Weighted clusters for a compass-type model on the doubly decorated body-centred cubic lattice, K = (1, 1)

Spins 1/2 with Pauli matrices σ = (X, Y, Z) sit on the infinite body-centred cubic lattice with two extra sites in a row on every bond. Its 3D cell has nine sites (A, B1 to B8), and B4(1,0,0) is B4 shifted by (1,0,0) cells. Each cell's twelve bonds form two symmetry classes:
class 1, K₁ = 1: x-bonds A–B1, A–B5, A–B7, A–B8; y-bonds A–B2, A–B3, A–B4, A–B6 (making eight-arm stars)
class 2, K₂ = 1: x-bonds B2–B4(1,0,0), B3–B6(0,−1,0); y-bonds B1–B5(0,0,−1), B7–B8(−1,−1,−1) (making dimers)
H = Σ K σᵞᵢσᵞⱼ counts each bond once. Here γ is the bond's own axis. Bound the ground-state energy per site, e.

Bounds are rounded outwards (lower ones down, upper ones up). Gaps and percentages come from the printed numbers.

Let k₁, k₂ be the means of ⟨σᵞσᵞ⟩ over each class. Then e = (8/9)k₁ + (4/9)k₂. A symmetry that permutes the bonds' axes permutes X, Y and Z with them, by a rotation that includes time reversal if the permutation is odd. A site's half of its bonds splits by axis into anticommuting sums, with norms (2, 2) at A and (0.5, 0.5) at B1. Their squares add, so e ≥ −(1/9)√(2² + 2²) − (8/9)√(0.5² + 0.5²) ≥ −0.9429.

Any state bounds e from above. These repeat a unit along the given cell vectors, perhaps with commuting or disjoint gates on top, so that interval arithmetic can evaluate them on the infinite lattice.
optimized unit | repeated by | e ≤
nine unentangled spins | (1,0,0) (0,1,0) (0,0,1) | −0.6666
nine spins with 12 commuting gates exp(−iθSᶻSᶻ), one a bond, in local axes | (1,0,0) (0,1,0) (0,0,1) | −0.7691
one 16-site and one 11-site cluster | (1,1,3) (1,0,0) (0,1,0) | −0.7680
one 16-site and one 11-site cluster joined by three 4-site and two 2-site gates | (1,1,3) (1,0,0) (0,1,0) | −0.7845

For Anderson's cluster bound, spread one cell's total couplings, 8 for k₁ and 4 for k₂, over the matching terms in a cluster, to make an operator W. Averaged over its symmetry copies, ⟨W⟩ = 9e in the ground state, so e ≥ λ/9 for its lowest eigenvalue λ. The weights can be tuned, and other terms added with weights that cancel over equivalent places, since neither changes that average. These are six of 50 clusters tried with tuned weights, each the best trade-off of bound and simplicity in its size range, except V, picked as a weaker contrast:
I, B1 with its two neighbours and two further sites: B1, B5(0,0,−1), A, B2, B6
II, B1 with its two neighbours and four further sites: B1, B5(0,0,−1), A, A(0,0,−1), B5, B2, B6
III, a class-2 bond with its two neighbours and five further sites: B2, B4(1,0,0), A, A(1,0,0), B3, B1, B8, B5(1,0,0), B7(1,0,0)
IV, a class-1 bond with seven of its eight neighbours and two further sites: A, B1, B7, B8, B5(0,0,−1), B2, B6, B3, B4, B3(0,1,0), B4(1,0,0)
V, B1 with its two neighbours and eight further sites: B1, B5(0,0,−1), A, B7, B8, B5, B2, B6, B3, B4, B8(−1,−1,−1)
VI, a class-1 bond with its eight neighbours and three further sites: A, B1, B7, B8, B5(0,0,−1), B2, B6, B5, B8(−1,−1,−1), B3, B4, B3(0,1,0), B4(1,0,0)

The table has certified lower bounds on e, with the number of free weights in brackets. The gap is from a row's best bound to the best trial state's energy, relative to that energy's magnitude, 0.7845.
cluster | sites | bonds by class | equal weights | tuned weights | added pair terms | added four-site terms | gap | seconds
I | 5 | 3+1 | −1.0786 | −0.9429 (1) | −0.9429 (4) | none free | 20% | 0.1
II | 7 | 5+1 | −0.9273 | −0.8889 (3) | −0.8889 (14) | −0.8889 (20) | 13% | 0.5
III | 9 | 7+1 | −1.0067 | −0.8749 (4) | −0.8749 (29) | not run | 12% | 0.4
IV | 11 | 7+3 | −0.8966 | −0.8521 (5) | −0.8269 (60) | not run | 5.4% | 7
V | 11 | 8+2 | −0.9664 | −0.8835 (2) | −0.8228 (26) | not run | 4.9% | 3
VI | 13 | 8+4 | −0.8755 | −0.8366 (7) | not run | not run | 6.6% | 15
On V, tuned weights close 46% of the gap from −0.9664 and added pair terms 33%.

Number the sites of VI from 1 to 13. Each row's terms share its weight evenly.
for | terms | equal weight | mean in a ground state of that W | tuned weight
k₁ | 1–2 | 1 | −0.452 | 1.7
k₁ | 1–3 | 1 | −0.452 | 1.7
k₁ | 1–4 | 1 | −0.682 | 0.3
k₁ | 1–6, 1–7 | 2 | −0.452 | 3.4
k₁ | 1–8 | 1 | −0.682 | 0.3
k₁ | 1–10, 1–11 | 2 | −0.682 | 0.6
k₂ | 2–5 | 1 | −0.836 | 1
k₂ | 3–9 | 1 | −0.836 | 1
k₂ | 6–13, 7–12 | 2 | −0.836 | 2
Equal weights let k₁ be −0.682 on 1–10 but −0.452 on the equivalent 1–6. Tuning gives these two terms the weights 0.30 and 1.7, and both means become −0.574 in a mixture of the tuned W's lowest states. With these rounded weights, interval Cholesky factorization proves W ≥ −7.5294, so e ≥ −0.8366.

The best lower bound is the table's entry for V with added pair terms, whose certificate isn't printed. So −0.8228 ≤ e ≤ −0.7845, which is 0.1179 to 0.1562 below the unentangled state's −0.6666. Diagonalizing 9 sites with periods (1,0,0) (0,1,0) (0,0,1) gives an uncertified −0.8468, which the lower bound rules out for the infinite lattice.
uncertified mean | optimum of cluster V | best trial state | difference × coefficient in e
k₁ | −0.5471 | −0.5709 | −0.0212
k₂ | −0.7571 | −0.6236 | 0.0593
The last column adds up to 0.0381, which differs from cluster V's gap of 0.0383 owing to rounding.

Retuning cluster IV, without added terms, at other values of K₂ gives these bounds, beside its uncertified means:
K₂ | e ≥ | k₁ | k₂
0.25 | −0.6486 | −0.69 | −0.35
0.5 | −0.7017 | −0.65 | −0.58
0.75 | −0.7726 | −0.61 | −0.69
1.25 | −0.9364 | −0.57 | −0.77
1.5 | −1.0236 | −0.56 | −0.79
2 | −1.2029 | −0.54 | −0.82
Used as a trial state at another K₂, the original ground state has energy e + ((4/9)k₂)(K₂ − 1), which can't be below that row's bound. Since e ≤ −0.7845, K₂ = 2 gives k₂ ≥ (−1.2029 + 0.7845)/(4/9) ≥ −0.942 and K₂ = 0.25 gives k₂ ≤ (−0.6486 + 0.7845)/(−1/3) ≤ −0.407.